Closing an energy window from both sides: 7 electrons in 8 orbitals of the radical [CH2]C(C)=S

The radical C₃H₅S (SMILES [CH2]C(C)=S, with its heavy atoms numbered from the left). Its heavy atoms lie in the xy plane. Bond lengths in Å: C1–C2 1.34; C2–S 1.73. We keep 7 electrons in 8 localized ROHF/6-31G orbitals of the doublet, and freeze the other 32. Filled in the mean field: 1 = σ(C2–S), 2 = πz(C1–C2), 3 = p(S). Half filled: 4 = pz(S). Empty: 5 = πz*(C1–C2), 6 = σ*(C2–S), 7 = outer p(S), 8 = outer pz(S). Outer orbitals lie beyond the valence shells.

H = Σ h_pq E_pq + ½ Σ (pq|rs)(E_pq E_rs − δ_qr E_ps), where E_pq = a_p†a_q + b_p†b_q, and a and b annihilate up and down electrons. Our bounds are for this finite model, defined by these rounded integrals, with h_pq = h_qp, (pq|rs) = (qp|rs) = (rs|pq) and all others zero. Repulsion integrals under 15 were replaced by their mean field. All energies are in millihartree.
h11 = −3252, h22 = −2320, h33 = −2481, h44 = −2383, h55 = −1971, h66 = −2365, h77 = −1484, h88 = −1506, h13 = −1, h16 = −38, h24 = −206, h25 = 277, h28 = 198, h37 = 377, h45 = −125, h48 = 262, h58 = −46, h67 = 1
(11|11) = 623, (11|22) = 376, (11|33) = 394, (11|44) = 376, (11|55) = 383, (11|66) = 543, (11|77) = 315, (11|88) = 323, (22|22) = 417, (22|33) = 247, (22|44) = 273, (22|55) = 439, (22|66) = 363, (22|77) = 217, (22|88) = 256, (33|33) = 469, (33|44) = 392, (33|55) = 236, (33|66) = 379, (33|77) = 371, (33|88) = 316, (44|44) = 416, (44|55) = 264, (44|66) = 365, (44|77) = 320, (44|88) = 329, (55|55) = 490, (55|66) = 378, (55|77) = 209, (55|88) = 251, (66|66) = 522, (66|77) = 309, (66|88) = 315, (77|77) = 325, (77|88) = 275, (88|88) = 292
(12|12) = 25, (13|13) = 26, (14|14) = 19, (15|15) = 20, (16|16) = 132, (24|24) = 48, (25|25) = 122, (28|28) = 18, (34|34) = 23, (36|36) = 20, (37|37) = 64, (45|45) = 32, (46|46) = 18, (48|48) = 48, (56|56) = 19, (58|58) = 17
(11|16) = 52, (11|24) = 33, (11|25) = −100, (11|28) = −46, (11|37) = −79, (11|45) = 31, (11|48) = −59, (11|58) = 16, (22|16) = 76, (22|24) = −48, (22|25) = −32, (22|28) = −37, (22|37) = −23, (22|45) = −23, (33|16) = −70, (33|24) = 64, (33|25) = −24, (33|28) = −26, (33|37) = −96, (33|45) = 45, (33|48) = −72, (44|16) = −57, (44|24) = 59, (44|28) = −29, (44|37) = −77, (44|45) = 39, (44|48) = −73, (44|58) = −16, (55|16) = 99, (55|24) = −63, (55|25) = −27, (55|28) = −50, (55|37) = −20, (55|45) = −35, (66|16) = 58, (66|24) = 26, (66|25) = −96, (66|28) = −50, (66|37) = −75, (66|45) = 34, (66|48) = −56, (66|58) = 19, (77|16) = −50, (77|24) = 45, (77|25) = −16, (77|28) = −16, (77|37) = −55, (77|45) = 32, (77|48) = −46, (88|16) = −23, (88|24) = 35, (88|25) = −22, (88|28) = −17, (88|37) = −46, (88|45) = 26, (88|48) = −38
(12|15) = −19, (12|56) = −19, (13|36) = −20, (14|46) = −17, (15|56) = 18, (16|24) = −40, (16|25) = −52, (16|37) = 33, (16|48) = 33, (16|58) = 26, (24|25) = −20, (24|37) = −22, (24|45) = 33, (24|48) = −26, (25|45) = −41, (25|58) = −36, (37|45) = −15, (37|48) = 41, (45|48) = −19

We want a narrow window on the energy E of the lowest doublet. Is the lower bound or the trial state more at fault? The variational 2-RDM (two-electron reduced density matrix) lower bound, or bootstrap, is a semidefinite program. Its unknowns are the one- and two-body moments (expectation values), and it minimizes ⟨H⟩ under conditions that the true state meets. The moments that it finds, the minimizer, need not be those of any state. They can be taken real, and averaged over spin rotations and the changes of orbitals' signs that leave H unchanged. For an open shell, averaging over rotations makes the program smaller but the bound weaker. We start with the sum rules ⟨N⟩ = 7, ⟨E_pq N⟩ = 7⟨E_pq⟩ and ⟨S²⟩ = ¾, and with ⟨O†O⟩ ≥ 0 for every O that removes two electrons (the P condition), adds two (Q) or moves one (G). At each step we try further conditions, going on to larger ones, up to a limit, if none gains much. We shortlist them by their results, and from that list keep the cheapest that gains at least three quarters as much as the best. We then try some larger trial states, and take the smallest that would gain more than that condition did. As if full CI were out of reach, we allow at most 1999 coefficients.

For orbital 1, say, α1 = a1†a1, β1 = b1†b1, α1′ = 1 − α1, n1 = E11, m1 = 2 − n1, q1 = n1 − 1, S1 is its spin, and z1, s1 and d1 project on zero, single and double occupation. A configuration lists the number of electrons in each orbital. The upper bound comes from a cheap configuration-interaction (CI) trial state, here CI in the configurations 22210000, 20212000, 02210200, 11211100, 21211000, 22010020 and 11220100, at −11067.138. Its main configurations, with their weights rounded down, are 22210000 95.0%, 20212000 2.1%, 21211000 1.5%, 02210200 0.54%, 11211100 0.33%, 22010020 0.20%. We start from the minimizer's likeliest configuration, and add others, now and later, in order of their gains in perturbation theory. Numbers are computed in floating point unless they are called proved. Proved bounds are rounded outwards. Unproved energies and gains can be off by 1 in their last digit, as we round them so that they add up. Working uses the printed numbers, an expectation value given without working uses the unrounded moments, and a 0 may be a small number rounded.

Step 1. P, Q and G give −11093.378, which leaves a gap of 26.240. We show a few of the moments, rounded, in units of 10⁻⁴. We mostly pick ones that differ a lot from the trial state's, or that a test below depends on.
moment | meaning | trial state | minimizer
q4 | excess electrons in pz(S) | 19 | 416
s4 | pz(S) singly occupied | 9981 | 9458
m2n5 | holes in πz(C1–C2) times electrons in πz*(C1–C2) | 1057 | 1555
m2q4 | holes in πz(C1–C2) times excess electrons in pz(S) | 19 | 305
S2·S3 | spin correlation of πz(C1–C2) and p(S) | 0 | 76
S3·S5 | spin correlation of p(S) and πz*(C1–C2) | 0 | 64
E42 | an electron from πz(C1–C2) to pz(S) | 0 | 1364
Against the trial state, the minimizer changes the terms of H that move no electrons by +34.50. Among the others, it saves most on moving an electron from πz(C1–C2) to pz(S) (−6.97), then an electron from σ(C2–S) to σ*(C2–S) (−6.76), then two electrons from p(S) and pz(S) to outer p(S) and outer pz(S) (−5.75).

Erdahl's T1 condition is ⟨O†O + OO†⟩ ≥ 0 for any sum O of products of three annihilators. The three-body terms cancel. T2 is like T1, but for products of a creator followed by two annihilators. The negative eigenvalues of the whole T1 matrix, over spin orbitals, add up to −2598 in those units, with most weight on products of the orbitals 245 (16%), 125 (8%), 235 (6%) and 146 (5%). Those of T2 add up to −10724, led by 2†24 (6%), 2†25 (5%), 5†25 (5%) and 5†45 (5%).

To find the numbered tests, we scan thousands of simple inequalities at the minimizer, and pick a few that it breaks, favouring short ones with a large estimated gain.

(1) While p(S) holds one electron, the other orbitals have spin 0 or 1, to make ½ in all. Then S3·S = ½(S² + S3² − (S − S3)²) is ¾ or −¼. So S3·S ≤ ¾ s3.
⟨S3·S⟩ = ⟨¾ s3 + S1·S3 + S2·S3 + S3·S4 + S3·S5 + S3·S6 + S3·S7 + S3·S8⟩ = ¾(328) + 31 + 76 + 20 + 64 + 11 + (−34) + 0 = 414
⟨¾ s3 − S3·S⟩ = ¾(328) − 414 = −168, which is impossible. The trial state gives 0.

(2) An odd number of electrons in πz(C1–C2), pz(S) and πz*(C1–C2) leaves a net spin. With Y = m2 − q4 − n5 and T = S2 + S4 + S5, Y + 2Tz is odd, so its square is at least 1, and averaging over rotations gives 3Y² + 4T² ≥ 3.
⟨Y²⟩ = ⟨1 + m2 + n5 + 2 z2 − s4 + 2 d5 − 2 m2q4 − 2 m2n5 + 2 q4n5⟩ = 10000 + 1021 + 887 + 2(376) − 9458 + 2(352) − 2(305) − 2(1555) + 2(91) = 368
⟨T²⟩ = ⟨¾ s2 + ¾ s4 + ¾ s5 + 2 S2·S4 + 2 S2·S5 + 2 S4·S5⟩ = ¾(269) + ¾(9458) + ¾(184) + 2(−201) + 2(20) + 2(−130) ≈ 6811
⟨3Y² + 4T² − 3⟩ = 3(368) + 4(6811) − 30000 = −1652, which is impossible. The trial state gives 9.7.

Braces limit O to some orbitals. Three sets in braces give the orbitals for each of O's three factors. Doublet or quartet limits O to that spin. We can ask that a few orbitals have a positive reduced density matrix, with only the electron numbers and spins that the other orbitals can complete. Its higher moments are new unknowns, shared with any other condition on those orbitals.
A condition's cost is its number of Lagrange multipliers: one for an equation or inequality, and r(r + 1)/2 for each spin block with r rows, which makes 6304 for P, Q and G. Its least eigenvalue is that of its matrix at the current minimizer, in the moments' units, with a row for each distinct product of operators. Its gain is the rise in the bound when we add it and solve again. A density matrix has a row for each allowed state. Higher moments are chosen to make the least eigenvalue as large as possible, even where kept conditions share them.
To search for good orbitals for a type of condition, we estimate the gains of many choices, solve with up to three of the most promising, and list the best. Other candidates may just take the orbitals of a numbered test. In all we solve with 12 conditions, and list 8.
condition | cost | least eigenvalue | gain
(2) alone | 1 | – | 0.489
(1) alone | 1 | – | 0.374
(1) for every choice of orbitals | 8 | – | 0.457
(2) for every choice of orbitals | 56 | – | 0.697
T1 on {1,2,4,5,6} | 875 | −72 | 4.288
density matrix of {2,3,4,5} | 944 | −3.9 | 3.712
doublet T2 on {1,5,6}†{1,2,4,5}{1,2,4,5} | 1176 | −69 | 2.373
T2 on {1,4,5,6}†{2,5}{1,2,4,5} | 1386 | −80 | 2.593
We keep T1 on {1,2,4,5,6}, and the gap falls to 21.952.

We can also lower the upper bound. The trial state has 13 coefficients, one for each spin-adapted configuration, and we try some with more.
trial state | coefficients | fall in energy
the same CI with 21202000 and 22100011 added | 16 | 4.928
the same CI with 21202000, 22100011, 12110110 and 20221000 added | 22 | 7.911
the same CI with 21202000, 22100011, 12110110, 20221000, 12200101, 21210001, 12210100 and 22201000 added | 29 | 10.720
CI with at most one singly occupied orbital | 280 | −6.285
We move to the same CI with 21202000 and 22100011 added, at −11072.066, and the gap falls to 17.024.

Step 2.
moment | meaning | trial state | minimizer
q4 | excess electrons in pz(S) | −29 | 282
s4 | pz(S) singly occupied | 9933 | 9609
S1·S6 | spin correlation of σ(C2–S) and σ*(C2–S) | −38 | −74
S2·S3 | spin correlation of πz(C1–C2) and p(S) | 0 | 59
E61 | an electron from σ(C2–S) to σ*(C2–S) | −1 | 248

The negative eigenvalues of T1 add up to −892, led by 128 (10%), 245 (8%), 136 (6%) and 235 (5%). Those of T2 add up to −4627, led by 4†25 (4%), 2†24 (4%), 3†16 (3%) and 5†45 (3%).

(3) An odd number of electrons in pz(S) leaves a net spin. With Y = q4 and T = 2 S1 + S4 + 2 S6, Y + 2Tz is odd, so 3Y² + 4T² ≥ 3.
⟨Y²⟩ = ⟨1 − s4⟩ = 10000 − 9609 = 391
⟨T²⟩ = ⟨3 s1 + ¾ s4 + 3 s6 + 4 S1·S4 + 8 S1·S6 + 4 S4·S6⟩ = 3(119) + ¾(9609) + 3(100) + 4(−15) + 8(−74) + 4(−34) ≈ 7076
⟨3Y² + 4T² − 3⟩ = 3(391) + 4(7076) − 30000 = −523, which is impossible. The trial state gives 17.7.

(4) Let T = S3 + S7, the spin of p(S) and outer p(S), and R = S − T. They must couple to spin ½, so T·S = ½(S² + T² − R²) is 0 if T² = 0, and otherwise has these ranges: T² = ¾, −¼ to ¾; T² = 2, −½ to 1. So T² − T·S ≥ 0.
⟨T·R⟩ = ⟨S1·S3 + S2·S3 + S3·S4 + S3·S5 + S3·S6 + S3·S8 + S1·S7 + S2·S7 + S4·S7 + S5·S7 + S6·S7 + S7·S8⟩ = 32 + 59 + 12 + 21 + 2 + (−2) + (−1) + 17 + 2 + 11 + (−11) + 3 = 145
With T·S = T² + T·R, ⟨T² − T·S⟩ = ⟨−T·R⟩ = −145, which is impossible. The trial state gives 0.

We solve with 17 conditions, and list 9. From a long list like this one we also drop some at random, but never the best of all.
condition | cost | least eigenvalue | gain
(3) alone | 1 | – | 0.256
(4) alone | 1 | – | 0.989
(4) for every choice of orbitals | 28 | – | 1.002
(3) for every choice of orbitals | 168 | – | 0.256
T1 on {1,3,4,5,6} | 875 | −26 | 0.716
density matrix of {2,3,4,5} | 944 | −1.9 | 1.049
density matrix of {2,4,5,8} | 944 | −1.5 | 2.011
density matrices of {1,3,4,6} and {2,4,5,8} | 1888 | −1.5 | 3.857
quartet T2 on {1,2,4,5,6,8} | 4095 | −51 | 2.221
We keep the density matrices of {1,3,4,6} and {2,4,5,8}, and the gap falls to 13.167.

trial state | coefficients | fall in energy
the same CI with 12110110, 20221000, 12200101 and 12210100 added | 26 | 4.615
the same CI with 12110110, 20221000, 12200101, 12210100, 21210001, 22201000, 21120010 and 00212200 added | 32 | 6.703
CISD (up to two electrons moved from 22210000) | 278 | 8.127
multireference CISD (up to two electrons moved from 22210000 or 20212000) | 470 | 9.510
We move to the same CI with 12110110, 20221000, 12200101 and 12210100 added, at −11076.681, and the gap falls to 8.552.

Step 3.
moment | meaning | trial state | minimizer
m2 | holes in πz(C1–C2) | 729 | 960
s4 | pz(S) singly occupied | 9905 | 9796
S2·S4 | spin correlation of πz(C1–C2) and pz(S) | −66 | −140
E42 | an electron from πz(C1–C2) to pz(S) | 159 | 1133
E52 | an electron from πz(C1–C2) to πz*(C1–C2) | 23 | 76
Against the trial state, the minimizer changes the terms of H that move no electrons by +15.72. Among the others, it saves most on moving an electron from πz(C1–C2) to πz*(C1–C2) (−3.60), then an electron from πz(C1–C2) to pz(S) (−2.92), then an electron from σ(C2–S) to σ*(C2–S) (−2.81).

The negative eigenvalues of T1 add up to −147, led by 237 (14%), 347 (13%), 166 (7%) and 344 (7%). Those of T2 add up to −728, led by 4†25 (5%), 6†16 (3%), 7†37 (3%) and 5†45 (3%).

T2′ extends T2 by letting each of its two squares add its own single annihilators, on any of the same orbitals, to O.
We solve with 14 conditions, and list 9.
condition | cost | least eigenvalue | gain
density matrices of {1,2,3}, {2,3,7}, {3,4,7} and {3,6,7} | 420 | −0.99 | 0.054
density matrix of {1,2,5,6} | 944 | −0.14 | 0.298
T1 on {1,2,3,4,5,6} | 2695 | −5.5 | 0.129
quartet T2 on {1,2,4,5,6,8} | 4095 | −6.0 | 0.057
T1 on {2,3,6}{1,2,3,4,8}{1,3,4,5,6,8} | 4412 | −4.9 | 0.103
T2 on {1,2,4,5,6}†{2,4,5,6}{1,2,4,5,6,8} | 15365 | −15 | 0.234
all of T1 | 15792 | −12 | 0.294
T2′ on {1,2,4,5,6,8} | 30201 | −34 | 0.822
T2′ on {1,2,3,4,5,6}†{1,2,4,5,7}{2,3,4,5,6} | 40485 | −40 | 0.700
The last addition has cut the gain of quartet T2 on {1,2,4,5,6,8} from 2.221 to 0.057. We keep T2′ on {1,2,4,5,6,8}, and the gap falls to 7.730.

trial state | coefficients | fall in energy
the same CI with 21210001, 00212200, 21120010, 22201000, 21220000, 22010200, 10221100 and 22101010 added | 38 | 3.873
CISD (up to two electrons moved from 22210000) | 278 | 3.512
multireference CISD (up to two electrons moved from 22210000, 20212000 or 21211000) | 638 | 5.372
CISDTQ (up to four electrons moved from 22210000) | 1835 | 5.895
We move to the same CI with 21210001, 00212200, 21120010, 22201000, 21220000, 22010200, 10221100 and 22101010 added, at −11080.554, and the gap falls to 3.857.

Step 4.
moment | meaning | trial state | minimizer
m2 | holes in πz(C1–C2) | 867 | 961
m2m3 | holes in πz(C1–C2) times holes in p(S) | 6 | 72
m3n7 | holes in p(S) times electrons in outer p(S) | 93 | 129
m3q4 | holes in p(S) times excess electrons in pz(S) | −7 | 41
E73E84 | electrons from p(S) to outer p(S) and from pz(S) to outer pz(S) | −457 | −638

The negative eigenvalues of T1 add up to −70, led by 347 (26%), 348 (13%), 237 (11%) and 338 (8%). Those of T2 add up to −305, led by 7†37 (8%), 3†34 (5%), 7†38 (4%) and 6†37 (4%).

(5) This tests the spins and occupations of p(S), pz(S) and outer p(S) with the T1 operators u = a3b4a7 and v = b3a4a7, writing (u,v) for ⟨u†v + vu†⟩.
(u,u) = ⟨α3β4α7 + α3′β4′α7′⟩ = ⟨¼ m3 + ¼ n7 − ¼ m3q4 − ¼ m3n7 + ¼ q4n7 − ⅓ S3·S4 + ⅓ S3·S7 − ⅓ S4·S7⟩ = ¼(102) + ¼(87) − ¼(41) − ¼(129) + ¼(25) − ⅓(10) + ⅓(−34) − ⅓(−1) ≈ −3.3, which is already impossible
(v,v) = ⟨β3α4α7 + β3′α4′α7′⟩ = ⟨¼ m3 + ¼ n7 − ¼ m3q4 − ¼ m3n7 + ¼ q4n7 − ⅓ S3·S4 − ⅓ S3·S7 + ⅓ S4·S7⟩ = ¼(102) + ¼(87) − ¼(41) − ¼(129) + ¼(25) − ⅓(10) − ⅓(−34) + ⅓(−1) ≈ 18.7
(u,v) = ⟨−a3†b4†b3a4⟩ = ⟨⅔ S3·S4⟩ = ⅔(10) ≈ 6.7
For O = 3u − v, (O,O) = 9(−3.3) + 18.7 − 6(6.7) ≈ −51, which is impossible. The trial state gives 25.6.

We solve with 7 conditions, and list 6.
condition | cost | least eigenvalue | gain
T1 on {3}{4}{7} | 4 | −6.7 | 0.010
density matrix of {3,4,7,8} | 944 | −0.22 | 0.298
quartet T1 | 1596 | −1.7 | 0.001
all of T1 | 15792 | −9.7 | 0.117
doublet T2 on {1,2,3,4,5,7}†{2,3,4,6,7}{3,4,5,7,8} | 30381 | −19 | 0.271
T2′ on {1,2,3,4,5,6}†{1,2,4,5,7}{2,3,4,5,6} | 40485 | −10 | 0.062
We keep the density matrix of {3,4,7,8}, and the gap falls to 3.559.

trial state | coefficients | fall in energy
the same CI with 01211200 and 02212000 added | 41 | 0.388
the same CI with 01211200, 02212000, 20210002 and 20012020 added | 43 | 0.615
CI with at most three singly occupied orbitals | 1400 | −5.187
CISDTQ (up to four electrons moved from 22210000) | 1835 | 2.022
We move to the same CI with 01211200 and 02212000 added, at −11080.942, and the gap falls to 3.171.

We stop here, as the conditions' gains have become small next to their total so far.

These four additions cost 33908. Leaving out each addition in turn would lose 0.001, 0.713, 0.801 and 0.298. For comparison, with the last trial state, P, Q and G would leave 5.921 with all of T1 at a cost of 15792, or 2.135 with all of T2′ at a cost of 164856.

For the member of the multiplet with Sz = S, which S₊ annihilates, instead of the average over rotations, P, Q and G alone would cost 18200 and leave an energy gap of 6.128.

For the conditions that we kept, the Lagrange multipliers write H as a constant plus terms with nonnegative expectation values (a sum-of-squares certificate, too long to print). Rounding them and the trial state, checking in exact arithmetic and rounding the result outwards proves −11084.114 ≤ E ≤ −11080.942.
Evaluating the certificate in the trial state shows where the remaining gap is, rounded so as to add up: 0.127 in P, 0.137 in Q, 1.570 in G, 0.008 in T1 on {1,2,4,5,6}, 0.390 in the density matrices of {1,3,4,6} and {2,4,5,8}, 0.669 in T2′ on {1,2,4,5,6,8} and 0.270 in the density matrix of {3,4,7,8}. Full CI, which is affordable here, gives −11082.593, so 1.651 of the gap is the trial state's own error.